Bounds on the pair-binding energy of an open chain of 10 sites in the attractive Hubbard model

The 10 sites have one orbital each, and the nine bonds are 1–2–…–10. The Hamiltonian is H = −Σ tᵢⱼhᵢⱼ + U Σ nᵢ↑nᵢ↓, where hᵢⱼ = Σσ (c†ᵢσ cⱼσ + h.c.) hops along a bond. The hopping tᵢⱼ is 2 on 2–3 and 8–9, and 1 on the other bonds, with U = −3.

E(N) is the lowest energy of this finite lattice model with N electrons and any spin. We bound Δ = E(10) + E(8) − 2E(9).

Bounds are rounded outwards (lower ones down, upper ones up). Differences and percentages come from the printed numbers.

The one-electron levels are ±2.4801, ±2.4381, ±1.5350, ±0.7255 and ±0.1485, so nine free electrons leave an open shell, with one in the orbital at −0.1485. Site by site, the frontier orbital is (0.56, 0.08, −0.27, −0.21, 0.24, 0.24, −0.21, −0.27, 0.08, 0.56) at −0.1485.

energy | N = 8 | N = 9 | N = 10 | second difference
free electrons | −14.3574 | −14.5059 | −14.6544 | 0.0000
least interaction energy | −12 | −12 | −15 | −3
best determinant found (upper bounds) | −20.092 | −21.029 | −23.226 | −1.260
Lanczos vector (upper bounds) | −21.046 | −21.975 | −24.085 | −1.181

The Lanczos vectors have spins 0, 1/2 and 0. To prove Δ < 0, a lower bound on E(9) must exceed the mean of its neighbours' upper bounds, −22.5655. For each N we minimize ⟨H⟩ over moments for which ⟨A†B⟩ is a positive semidefinite matrix and ⟨A†(Σnᵢ − N)⟩ = 0, averaging over the symmetry (1↔10, 2↔9, 3↔8, 4↔7, 5↔6), and verify the dual solution in interval arithmetic. For N = 9 every multiplet has a member with total Sᶻ = ½, so that is fixed too. Rung 0 draws A and B from 1, cᵢσ, nᵢ, nᵢ↑nᵢ↓, cᵢ↑cᵢ↓ and the spins Sᵢ, and each later rung adds a family, all together with adjoints, spin-rotated images and i ↔ j.

rung | added | most moments | seconds | E(8) ≥ | E(9) ≥ | E(10) ≥ | Δ ≥ | Δ ≤
0 | – | 325 | 0.2 | −26.358 | −26.506 | −29.655 | −12.063 | 7.881
1 | nᵢ↓cᵢ↑ on the 10 sites | 465 | 0.3 | −21.534 | −22.776 | −24.817 | −2.401 | 0.421
2 | c†ⱼ↓cᵢ↑cᵢ↓ on the 9 bonds | 889 | 0.7 | −21.447 | −22.605 | −24.675 | −2.172 | 0.079
3 | nᵢcⱼ↑ on the 9 bonds | 1553 | 1.9 | −21.210 | −22.351 | −24.367 | −1.627 | −0.429
4 | c†ᵢσ cⱼσ′ and cᵢσ cⱼσ′ on the 9 bonds | 2169 | 5.7 | −21.202 | −22.326 | −24.359 | −1.611 | −0.479
5 | c†ₖ↓cᵢ↑cᵢ↓ on the 8 pairs i, k two bonds apart | 2880 | 14 | −21.162 | −22.268 | −24.306 | −1.518 | −0.595
6 | nᵢcₖ↑ on the 8 pairs i, k two bonds apart | 3721 | 19 | −21.134 | −22.218 | −24.279 | −1.463 | −0.695

Rung 3 is the first to prove Δ < 0, so no chemical potential makes N = 9 the ground state. Moving one electron between two separate copies that hold 9 each lowers their total energy by 0.695 to 1.463. The last brackets on the three energies are 0.088, 0.243 and 0.194 wide, which makes that on Δ 0.768 wide, or 65% of the trial states' |Δ|.

Rung 5 gives these bounds when it is told less about the sector. With only the mean number fixed, it admits an equal mixture of 8 and 10 electrons, so no list of operators could prove Δ < 0.

rung 5 with | E(8) ≥ | E(9) ≥ | E(10) ≥ | Δ ≥ | Δ ≤
no condition on Sᶻ | −21.162 | −22.776 | −24.306 | −1.518 | 0.421
only ⟨Σnᵢ⟩ = N | −21.162 | −22.776 | −24.306 | −1.518 | 0.421

These are some of the last rung's uncertified moments, with the symmetry-averaged trial states' in brackets.

moment | N = 8 | N = 9 | N = 10
⟨n₁⟩ | 0.197 (0.136) | 0.615 (0.483) | 1.000 (1.000)
⟨n₂⟩ | 1.057 (1.075) | 1.023 (1.065) | 1.000 (1.000)
⟨n₃⟩ | 0.860 (0.847) | 0.937 (0.911) | 1.000 (1.000)
⟨n₄⟩ | 0.960 (1.010) | 0.965 (1.064) | 1.000 (1.000)
⟨n₅⟩ | 0.925 (0.932) | 0.960 (0.976) | 1.000 (1.000)
Σ⟨nᵢ↑nᵢ↓⟩ | 2.726 (2.705) | 3.014 (2.913) | 3.713 (3.686)

Around other electron numbers, rung 4 gives:

N | E(N) ≥ | E(N) ≤ | Δ ≥ | trial Δ | Δ ≤
5 | −14.387 | −14.347 | – | – | –
6 | −17.368 | −17.312 | 1.424 | 1.628 | 1.740
7 | −18.813 | −18.649 | −1.272 | −1.060 | −0.732
8 | −21.202 | −21.046 | 0.953 | 1.468 | 1.780
9 | −22.326 | −21.975 | −1.611 | −1.181 | −0.479
10 | −24.359 | −24.085 | 0.518 | 1.220 | 1.768
11 | −25.326 | −24.975 | −1.611 | −1.181 | −0.479
12 | −27.202 | −27.046 | 0.953 | 1.468 | 1.780
13 | −27.813 | −27.649 | – | – | –